Ground-state bootstrap of a triangle of quartic oscillators with a tail

On the whole of ℝ⁴, with ħ = 1, H = ½(p_x² + p_y² + p_z² + p_w²) + V and
  V = 0.5(x² + y² + z² + w²) + 0.25(x⁴ + y⁴ + z⁴ + w⁴) + 2(x²y² + x²z² + y²z² + z²w²).
Bound the ground energy E₀ on both sides.

Bounds, including derived ones, are rounded outwards (lower ones down, upper ones up). Widths, growth factors and percentages come from the printed numbers, and keep two significant digits.

Expanded, V = 0.25x⁴ + 2x²y² + 2x²z² + 0.25y⁴ + 2y²z² + 0.25z⁴ + 2z²w² + 0.25w⁴ + 0.5x² + 0.5y² + 0.5z² + 0.5w². The ground state is invariant under w → −w, z → −z, y → −y, x → −x and (x, y) → (y, x). The partial derivatives of V are
  V_x = x³ + 4xy² + 4xz² + x
  V_y = 4x²y + y³ + 4yz² + y
  V_z = 4x²z + 4y²z + z³ + 4zw² + z
  V_w = 4z²w + w³ + w
Stationarity, ⟨[H, O]⟩ = 0, gives
  O = xp_x: ⟨p_x²⟩ = ⟨x⁴⟩ + 4⟨x²y²⟩ + 4⟨x²z²⟩ + ⟨x²⟩
  O = zp_z: ⟨p_z²⟩ = 4⟨x²z²⟩ + 4⟨y²z²⟩ + ⟨z⁴⟩ + 4⟨z²w²⟩ + ⟨z²⟩
  O = wp_w: ⟨p_w²⟩ = 4⟨z²w²⟩ + ⟨w⁴⟩ + ⟨w²⟩
So E₀ = ⟨ε⟩, with ε = 0.75x⁴ + 6x²y² + 6x²z² + 0.75y⁴ + 6y²z² + 0.75z⁴ + 6z²w² + 0.75w⁴ + x² + y² + z² + w².

Every state has ⟨O†O⟩ ≥ 0, and the ground state also has ⟨O†[H, O]⟩ ≥ 0, as O cannot lower its energy. For O = ∂_x + W, with a polynomial W, these are ⟨P⟩ ≥ 0 and ⟨N⟩ ≥ 0, where
  P = xV_x + W² − W_x, N = ½V_xx − 2WV_x + 0.5|∇W|², and likewise in the other variables.

From below:
  O = ∂_x + 1.4x: P₁ = x⁴ + 4x²y² + 4x²z² + 2.96x² − 1.4
  O = ∂_y + 1.4y: P₂ = 4x²y² + y⁴ + 4y²z² + 2.96y² − 1.4
  O = ∂_z + 1.5z: P₃ = 4x²z² + 4y²z² + z⁴ + 4z²w² + 3.25z² − 1.5
  O = ∂_w + 1.3w: P₄ = 4z²w² + w⁴ + 2.69w² − 1.3
  ε − 0.5P₁ − 0.5P₂ − 0.5P₃ − 0.5P₄ = 0.25x⁴ + 2x²y² + 2x²z² + 0.25y⁴ + 2y²z² + 0.25z⁴ + 2z²w² + 0.25w⁴ − 0.48x² − 0.48y² − 0.625z² − 0.345w² + 2.8
This equals 2.39 + 1.58x²y² + 1.62x²z² + 1.62y²z² + 1.73z²w² + vᵀGv, where the positive pivots of G's Gaussian elimination show that it is a sum of squares:
  v = (w², z², y², x², 1), G = [0.25, 0.135, 0, 0, −0.1725; 0.135, 0.25, 0.19, 0.19, −0.3125; 0, 0.19, 0.25, 0.21, −0.24; 0, 0.19, 0.21, 0.25, −0.24; −0.1725, −0.3125, −0.24, −0.24, 0.41], pivots ≈ 0.25, 0.18, 0.046, 0.045, 0.018
Hence E₀ ≥ 2.39.

From above:
  O = ∂_x + 2.6x: N₅ = −5.2x⁴ − 20.8x²y² − 20.8x²z² − 3.7x² + 2y² + 2z² + 3.88
  O = ∂_y + 2.6y: N₆ = −20.8x²y² − 5.2y⁴ − 20.8y²z² + 2x² − 3.7y² + 2z² + 3.88
  O = ∂_z + 3z: N₇ = −24x²z² − 24y²z² − 6z⁴ − 24z²w² + 2x² + 2y² − 4.5z² + 2w² + 5
  O = ∂_w + 2.3w: N₈ = −18.4z²w² − 4.6w⁴ + 2z² − 3.1w² + 3.145
  −ε − 0.21N₅ − 0.21N₆ − 0.2N₇ − 0.24N₈ = 0.342x⁴ + 2.736x²y² + 3.168x²z² + 0.342y⁴ + 3.168y²z² + 0.45z⁴ + 3.216z²w² + 0.354w⁴ − 1.043x² − 1.043y² − 1.42z² − 0.656w² − 3.3844
This equals −4.55 + 2.07x²y² + 2.51x²z² + 2.51y²z² + 2.8z²w² + vᵀGv:
  v = (w², z², y², x², 1), G = [0.354, 0.208, 0, 0, −0.328; 0.208, 0.45, 0.329, 0.329, −0.71; 0, 0.329, 0.342, 0.333, −0.5215; 0, 0.329, 0.333, 0.342, −0.5215; −0.328, −0.71, −0.5215, −0.5215, 1.1656], pivots ≈ 0.35, 0.33, 0.012, 0.011, 0.045
Hence E₀ ≤ 4.55.

Give weight 1 to x, y, z and w and weight 2 to each momentum. Both conditions, for all O up to a total weight, and stationarity, for products of two such O, form a semidefinite program in the moments. Its least and greatest ⟨H⟩ bound E₀, and its duals are checked exactly. The width between the bounds is relative to the zero-point energy, E₀ − min V ≈ 3.14.

constraints | free moments | lower | upper | width | seconds
⟨V⟩ with position moments only | 10 | 0 | none | — | 0.06
weight 2, without ⟨O†[H, O]⟩ ≥ 0 | 10 | 2.44 | none | — | 0.1
weight 2 (19 operators) | 10 | 2.44 | 4.49 | 0.65 | 0.1
weight 3 (55 operators) | 27 | 3.1348 | 3.187 | 0.017 | 0.5
weight 4 (140 operators) | 60 | 3.138733 | 3.13929 | 1.8×10⁻⁴ | 2
weight 5 (316 operators) | 127 | 3.13876822 | 3.1387701 | 6.0×10⁻⁷ | 8
weight 6 (660 operators) | 245 | 3.13876850 | 3.13876851 | 3.2×10⁻⁹ | 75

Trial states give E₀ ≤ 3.164 (Hartree product) and E₀ ≤ 3.13876851 (15 oscillator states a variable). The bootstrap's upper bound passes the first at weight 4.

With constraints left out at weight 4, each bound's distance from the opposite end of the best interval, [3.13876850, 3.13876851], grows by the factor in brackets:

restriction | lower | upper
no product of two momenta | 3.13838 (×11) | 3.13936 (×1.1)
no O above weight 2 mixes variables | 2.68 (×13000) | 4.08 (×1800)
no O above weight 2 mixes three variables | 3.138719 (×1.4) | 3.1407 (×3.7)
⟨O†[H, O]⟩ ≥ 0 only to weight 3, stationarity kept | 3.1348 (×110) | 3.187 (×92)
no O of weight 4 acts on w | 3.13809 (×19) | 3.153 (×27)

The same constraints bound other means. The further columns are uncertified.

mean of | certified at weight 4 | a loose optimum at weight 2, without ⟨O†[H, O]⟩ ≥ 0 | Hartree product state
x² | [0.26531, 0.26563] | 0.35 | 0.26
z² | [0.23140, 0.23180] | 0.34 | 0.22
w² | [0.30470, 0.30503] | 0.40 | 0.30
x²y² | [0.06348, 0.06374] | 0 within 10⁻⁴ | 0.068
z²w² | [0.06336, 0.06362] | 0 within 10⁻⁴ | 0.068
y²w² | [0.08134, 0.08169] | 0.20 | 0.078
x⁴ | [0.20717, 0.20778] | 0.35 | 0.20
p_x² | [0.95254, 0.95293] | 0.71 | 0.96

The covariance of x² and y² is in [−0.00708, −0.00664], so they are anticorrelated. O = w + 0.01x²w + 0.01y²w − 0.08z²w − 0.03w³ has zero mean, ⟨O[H, O]⟩ ≤ 0.4621 and ⟨O²⟩ ≥ 0.2823, so E₁ − E₀ ≤ 1.637 (diagonalization gives 1.634). A Gaussian with variances 0.26, 0.26, 0.22 and 0.3 gives E₀ ≤ 3.1676, above the best upper bound by 0.92% of the zero-point energy.